A lower bound worked in full for hydroxyketene (HOCHCO), (4e, 4o)

The model geometry is planar Cs, with these bond lengths in Å: C1–O1 1.17; C1–C2 1.30; C2–O2 1.37; C2–H1 1.09; O2–H2 0.96. Angles: O1–C1–C2 180°, O2–C2–C1 129°, H1–C2–C1 118°, H2–O2–C2 109°. Dihedral: H2–O2–C2–C1 0°. H is the Coulomb Hamiltonian of 4 electrons in the 4 natural orbitals of a ¹A′ CASSCF/cc-pVDZ solution, with 13 inner orbitals (11 a′, 2 a″) kept full.

Orbitals (Cs labels; main atomic weights):
1 (a″): mixed π; C2 2p 55%, C1 2p 32%
2 (a′): in-plane π(C1–O1); O1 2p 66%, C1 2p 32%
3 (a′): in-plane π*(C1–O1); C1 2p 60%, O1 2p 32%
4 (a″): π*(C1–O1, C1–C2); C1 2p 47%, C2 2p 39%

With E_pq = Σ_σ a†_pσ a_qσ, and leaving out the constant energy of the nuclei and inner orbitals, H = Σ h_pq E_pq + ½ Σ (pq|rs)(E_pq E_rs − δ_qr E_ps). The integrals below, rounded to whole millihartrees (mEh), define this finite model, whose lower bounds say nothing about the continuum. Those not related to them by permutation symmetry are zero.
h₁₁ = −1474, h₂₂ = −1837, h₃₃ = −1419, h₄₄ = −1193, h₁₄ = 164, h₂₃ = −52
(11|11) = 454, (22|22) = 600, (33|33) = 583, (44|44) = 491, (11|22) = 330, (11|33) = 368, (11|44) = 458, (22|33) = 568, (22|44) = 366, (33|44) = 404
(12|12) = 5, (13|13) = 9, (14|14) = 131, (23|23) = 177, (24|24) = 7, (34|34) = 12
(11|14) = 33, (11|23) = −39, (12|13) = −2, (12|24) = −6, (12|34) = 2, (13|24) = 3, (13|34) = −9, (14|22) = −103, (14|23) = −15, (14|33) = −100, (14|44) = 19, (22|23) = 119, (23|33) = 72, (23|44) = −39, (24|34) = −4

Enclose its lowest singlet energy E by a trial state and a certificate short enough to check.

Energy bounds are rounded outwards (lower ones down, upper ones up), and floors on eigenvalues and the certificate's constant are rounded down. Gaps come from the printed energies.

The determinant Φ with occupations |2200⟩ has E₀ = 2h₁₁ + 2h₂₂ + (11|11) + (22|22) + 4(11|22) − 2(12|12) = −4258. These orthogonal functions have its spin:
E₃₂²Φ/2, with coupling to Φ (23|23) = 177, lies −2h₂₂ + 2h₃₃ − (22|22) + (33|33) − 4(11|22) + 4(11|33) + 2(12|12) − 2(13|13) = 963 above it
E₄₁²Φ/2, with coupling to Φ (14|14) = 131, lies −2h₁₁ + 2h₄₄ − (11|11) + (44|44) − 4(11|22) + 4(22|44) + 2(12|12) − 2(24|24) = 739 above it
E₃₁²E₄₂²Φ/4, with coupling to Φ 0
On Φ and these, H − E₀ has the lower triangle [0; 177, 963; 131, 0, 739; 0, 131, 177, 1700]. The coefficients 1, −0.18, −0.17, 0.03 give E ≤ −4258 − 57.3919/1.0622 ≤ −4312.03. Full CI, which is numerically exact, gives E ≤ −4312.587, so the correlation energy E₀ − E is 54.587 mEh.

On 4 electrons, H is a sum over pairs of K = (h + h′)/3 + v, where h and h′ act on the pair's two electrons and v is their repulsion. A singlet has on average 3 singlet and 3 triplet pairs. Each costs at least K's lowest eigenvalue for its spin (the D condition). The normalized pair 11 has 2×(−1474)/3 + 454 = −528.7, and 12 has (−1474 − 1837)/3 + 330 ± 5. Here are K's blocks, as rounded lower triangles, each with a floor on its eigenvalues that was proved by exact elimination.
Singlet 11, 14, 22, 23, 33, 44: [−528.7; 124.0, −300.0; 5.0, −8.5, −624.7; −2.8, 5.0, 143.8, −340.3; 9.0, −12.7, 177.0, 77.3, −363.0; 131.0, 104.2, 7.0, −5.7, 12.0, −304.3] ≥ −738.5
Singlet 12, 13, 24, 34: [−768.7; −58.3, −587.3; −54.3, −13.0, −637.0; −12.0, −54.3, −60.3, −454.7] ≥ −810.4
Triplet 12, 13, 24, 34: [−778.7; −54.3, −605.3; 42.3, 17.0, −651.0; 18.0, 36.3, −52.3, −478.7] ≥ −812.8
Triplet 14, 23: [−562.0; −1.0, −694.3] ≥ −694.4
So E ≥ −3×810.4 − 3×812.8 = −4869.6, a gap of 1020% of the correlation energy.

Holes give the Q condition. The full shell has the Fock elements F₁₁ = −1474 + 454 + 2×330 − 5 + 2×368 − 9 + 2×458 − 131 = 1147, F₂₂ = −1837 + 600 + 2×330 − 5 + 2×568 − 177 + 2×366 − 7 = 1102, F₃₃ = −1419 + 583 + 2×368 − 9 + 2×568 − 177 + 2×404 − 12 = 1646, F₄₄ = −1193 + 491 + 2×458 − 131 + 2×366 − 7 + 2×404 − 12 = 1604, F₁₄ = −175 and F₂₃ = −11, and the energy tr(h + F) = −424. Its 4 holes have −F for h and the same repulsion, and form 3 singlet and 3 triplet pairs.
Singlet 11, 14, 22, 23, 33, 44: [−310.7; 129.2, −328.0; 5.0, −8.5, −134.7; −2.8, 5.0, 173.5, −171.0; 9.0, −12.7, 177.0, 107.0, −514.3; 131.0, 109.4, 7.0, −5.7, 12.0, −578.3] ≥ −644.7
Singlet 12, 13, 24, 34: [−414.7; −37.3, −554.0; −50.7, −13.0, −529.0; −12.0, −50.7, −39.3, −667.3] ≥ −701.7
Triplet 12, 13, 24, 34: [−424.7; −33.3, −572.0; 38.7, 17.0, −543.0; 18.0, 32.7, −31.3, −691.3] ≥ −711.1
Triplet 14, 23: [−590.0; −1.0, −525.0] ≥ −590.1
So E ≥ −424 − 3×701.7 − 3×711.1 = −4662.4, a gap of 641%.

Subtracting squares first does better. Let γ_pq = ⟨E_pq⟩ and Γ_pq,rs = Σ_στ ⟨a†_pσ a†_qτ a_sτ a_rσ⟩ = Γ_qp,sr = Γ_rs,pq in a real state, so that ⟨H⟩ = Σ h_pq γ_pq + ½ Σ (pr|qs) Γ_pq,rs. ‖B‖² is ⟨B†B⟩ summed over any spin components, P†_pq = a†_p↑a†_q↓ + a†_q↑a†_p↓ (one term if p = q), and σ_pq = a†_p σ a_q with Pauli's matrices.
s₁ = ‖P†₂₃ + 0.91P†₂₂ + 0.16P†₃₃‖² = 2.8537 − 1.8281γ₂₂ − 1.0256γ₃₃ − 2.14γ₂₃ + 0.41405Γ₂₂,₂₂ + Γ₂₃,₂₃ + Γ₂₃,₃₂ + 0.0128Γ₃₃,₃₃ + 1.82Γ₂₂,₂₃ + 0.1456Γ₂₂,₃₃ + 0.32Γ₂₃,₃₃
s₂ = ‖P†₁₁ + 0.45P†₁₄ + 0.17P†₄₄‖² = 1.4339 − 1.2025γ₁₁ − 0.2314γ₄₄ − 1.053γ₁₄ + 0.5Γ₁₁,₁₁ + 0.2025Γ₁₄,₁₄ + 0.2025Γ₁₄,₄₁ + 0.01445Γ₄₄,₄₄ + 0.9Γ₁₁,₁₄ + 0.17Γ₁₁,₄₄ + 0.153Γ₁₄,₄₄
s₃ = ‖σ₂₃ − 0.18σ₃₂ − 0.02σ₄₁‖² = 0.0012γ₁₁ + 0.0972γ₂₂ + 3γ₃₃ − 0.0008Γ₁₄,₁₄ − 0.0004Γ₁₄,₄₁ − 2.0648Γ₂₃,₂₃ − 1.0324Γ₂₃,₃₂ + 0.08Γ₁₂,₃₄ + 0.04Γ₁₂,₄₃ − 0.0144Γ₁₃,₂₄ − 0.0072Γ₁₃,₄₂ + 1.08Γ₂₂,₃₃
s₄ = ‖E₁₄ + 0.18E₄₁ − 0.17E₂₃ − 0.09E₃₂‖² = 0.0324γ₁₁ + 0.0081γ₂₂ + 0.0289γ₃₃ + γ₄₄ + 1.0324Γ₁₄,₄₁ + 0.037Γ₂₃,₃₂ + 0.36Γ₁₁,₄₄ − 0.2412Γ₁₂,₄₃ − 0.3724Γ₁₃,₄₂ + 0.0306Γ₂₂,₃₃
s₅ = ‖P†₂₄ − 0.84P†₁₂ + 0.34P†₁₃‖² = 3.6424 − 0.8212γ₁₁ − 1.7056γ₂₂ − 0.1156γ₃₃ − γ₄₄ + 1.68γ₁₄ + 0.5712γ₂₃ + 0.7056Γ₁₂,₁₂ + 0.7056Γ₁₂,₂₁ + 0.1156Γ₁₃,₁₃ + 0.1156Γ₁₃,₃₁ + Γ₂₄,₂₄ + Γ₂₄,₄₂ − 0.5712Γ₁₂,₁₃ − 1.68Γ₁₂,₂₄ − 0.5712Γ₁₂,₃₁ − 1.68Γ₁₂,₄₂ + 0.68Γ₁₃,₂₄ + 0.68Γ₁₃,₄₂
s₆ = ‖P†₁₄ − 0.44P†₂₂‖² = 2.1936 − γ₁₁ − 0.1936γ₂₂ − γ₄₄ + Γ₁₄,₁₄ + Γ₁₄,₄₁ + 0.0968Γ₂₂,₂₂ − 0.88Γ₁₄,₂₂
s₇ = ‖σ₃₃ + 0.1σ₁₄‖² = 3γ₃₃ + 0.03γ₄₄ − 0.02Γ₁₄,₁₄ − 0.01Γ₁₄,₄₁ − 3Γ₃₃,₃₃ − 0.4Γ₁₃,₃₄ − 0.2Γ₁₃,₄₃
s₈ = ‖P†₁₁ + 0.95P†₂₂‖² = 1.9025 − γ₁₁ − 0.9025γ₂₂ + 0.5Γ₁₁,₁₁ + 0.45125Γ₂₂,₂₂ + 0.95Γ₁₁,₂₂
s₉ = ‖E₂₃ + 0.19E₁₄ + 0.17E₃₂ − 0.03E₄₁‖² = 0.0009γ₁₁ + 0.0289γ₂₂ + γ₃₃ + 0.0361γ₄₄ + 0.037Γ₁₄,₄₁ + 1.0289Γ₂₃,₃₂ − 0.0114Γ₁₁,₄₄ + 0.0046Γ₁₂,₄₃ + 0.3698Γ₁₃,₄₂ + 0.34Γ₂₂,₃₃

In ⟨H⟩ − 153s₁ − 251s₂ − 73.8s₃ − 134s₄ − 7s₅ − 14.5s₆ − 41.9s₇ − 2.6s₈ − 33s₉, these coefficients change:
constant: −2.8537×153 − 1.4339×251 − 3.6424×7 − 2.1936×14.5 − 1.9025×2.6 ≥ −858.78
γ₁₁: −1474 + 1.2025×251 − 0.0012×73.8 − 0.0324×134 + 0.8212×7 + 14.5 + 2.6 − 0.0009×33 ≈ −1153.78
γ₂₂: −1837 + 1.8281×153 − 0.0972×73.8 − 0.0081×134 + 1.7056×7 + 0.1936×14.5 + 0.9025×2.6 − 0.0289×33 ≈ −1549.42
γ₃₃: −1419 + 1.0256×153 − 3×73.8 − 0.0289×134 + 0.1156×7 − 3×41.9 − 33 ≈ −1645.25
γ₄₄: −1193 + 0.2314×251 − 134 + 7 + 14.5 − 0.03×41.9 − 0.0361×33 ≈ −1249.87
γ₁₄: 328 + 1.053×251 − 1.68×7 ≈ 580.54
γ₂₃: −104 + 2.14×153 − 0.5712×7 ≈ 219.42
Γ₁₁,₁₁: 227 − 0.5×251 − 0.5×2.6 = 100.2
Γ₁₂,₁₂: 330 − 0.7056×7 ≈ 325.06
Γ₁₂,₂₁: 5 − 0.7056×7 ≈ 0.06
Γ₁₃,₁₃: 368 − 0.1156×7 ≈ 367.19
Γ₁₃,₃₁: 9 − 0.1156×7 ≈ 8.19
Γ₁₄,₁₄: 458 − 0.2025×251 + 0.0008×73.8 − 14.5 + 0.02×41.9 ≈ 393.57
Γ₁₄,₄₁: 131 − 0.2025×251 + 0.0004×73.8 − 1.0324×134 − 14.5 + 0.01×41.9 − 0.037×33 ≈ −73.44
Γ₂₂,₂₂: 300 − 0.41405×153 − 0.0968×14.5 − 0.45125×2.6 ≈ 234.07
Γ₂₃,₂₃: 568 − 153 + 2.0648×73.8 ≈ 567.38
Γ₂₃,₃₂: 177 − 153 + 1.0324×73.8 − 0.037×134 − 1.0289×33 ≈ 61.28
Γ₂₄,₂₄: 366 − 7 = 359
Γ₂₄,₄₂: 7 − 7 = 0
Γ₃₃,₃₃: 291.5 − 0.0128×153 + 3×41.9 ≈ 415.24
Γ₄₄,₄₄: 245.5 − 0.01445×251 ≈ 241.87
Γ₁₁,₁₄: 66 − 0.9×251 = −159.9
Γ₁₁,₂₂: 5 − 0.95×2.6 = 2.53
Γ₁₁,₄₄: 131 − 0.17×251 − 0.36×134 + 0.0114×33 ≈ 40.47
Γ₁₂,₁₃: −78 + 0.5712×7 ≈ −74
Γ₁₂,₂₄: −12 + 1.68×7 = −0.24
Γ₁₂,₃₁: −4 + 0.5712×7 ≈ 0
Γ₁₂,₃₄: 6 − 0.08×73.8 ≈ 0.1
Γ₁₂,₄₂: −206 + 1.68×7 = −194.24
Γ₁₂,₄₃: −30 − 0.04×73.8 + 0.2412×134 − 0.0046×33 ≈ −0.78
Γ₁₃,₂₄: 4 + 0.0144×73.8 − 0.68×7 ≈ 0.3
Γ₁₃,₃₄: −18 + 0.4×41.9 = −1.24
Γ₁₃,₄₂: −30 + 0.0072×73.8 + 0.3724×134 − 0.68×7 − 0.3698×33 ≈ 3.47
Γ₁₃,₄₃: −200 + 0.2×41.9 = −191.62
Γ₁₄,₂₂: −12 + 0.88×14.5 = 0.76
Γ₁₄,₄₄: 38 − 0.153×251 ≈ −0.4
Γ₂₂,₂₃: 238 − 1.82×153 = −40.46
Γ₂₂,₃₃: 177 − 0.1456×153 − 1.08×73.8 − 0.0306×134 − 0.34×33 ≈ 59.7
Γ₂₃,₃₃: 144 − 0.32×153 = 95.04
Sharing each, unrounded, among its equal moments gives new integrals, and a new K.
Singlet 11, 14, 22, 23, 33, 44: [−568.79; 23.77, −481.09; 2.53, 0.54, −564.80; −2.83, 5.00, 23.11, −436.23; 9.00, −12.73, 59.70, 118.92, −266.35; 40.47, 136.55, 7.00, −5.66, 12.00, −349.50] ≥ −576.43
Singlet 12, 13, 24, 34: [−575.95; −0.43, −557.63; −0.48, 1.89, −574.10; −0.34, 0.33, −6.43, −549.04] ≥ −576.42
Triplet 12, 13, 24, 34: [−576.07; −0.43, −574.01; 0.24, −1.58, −574.10; 0.44, −1.57, 1.57, −573.04] ≥ −576.18
Triplet 14, 23: [−334.21; −1.00, −558.79] ≥ −558.80
So E ≥ −858.78 − 3×576.43 − 3×576.18 = −4316.61, a gap of 7.4%, and with the short trial state −4316.61 ≤ E ≤ −4312.03.

What each square buys, with the weights optimized afresh each time:
square | E ≥ with those up to it | E ≥ with all but it
s₁ | −4580 | −4559
s₂ | −4444.9 | −4525
s₃ | −4355.2 | −4350.5
s₄ | −4333.9 | −4342.7
s₅ | −4328.1 | −4325.1
s₆ | −4324.2 | −4321.4
s₇ | −4321.3 | −4324.2
s₈ | −4317.0 | −4320.5
s₉ | −4316.0 | −4317.0

A semidefinite program over all squares of aa, a†a† and a†a (DQG) certifies −4313.250 (a gap of 1.2%, in 0.02 s). Adding T1 and T2′, the sums of two squares of cubic operators whose three-electron terms cancel, gives −4312.591 (a gap of 0.0073%, in 0.05 s).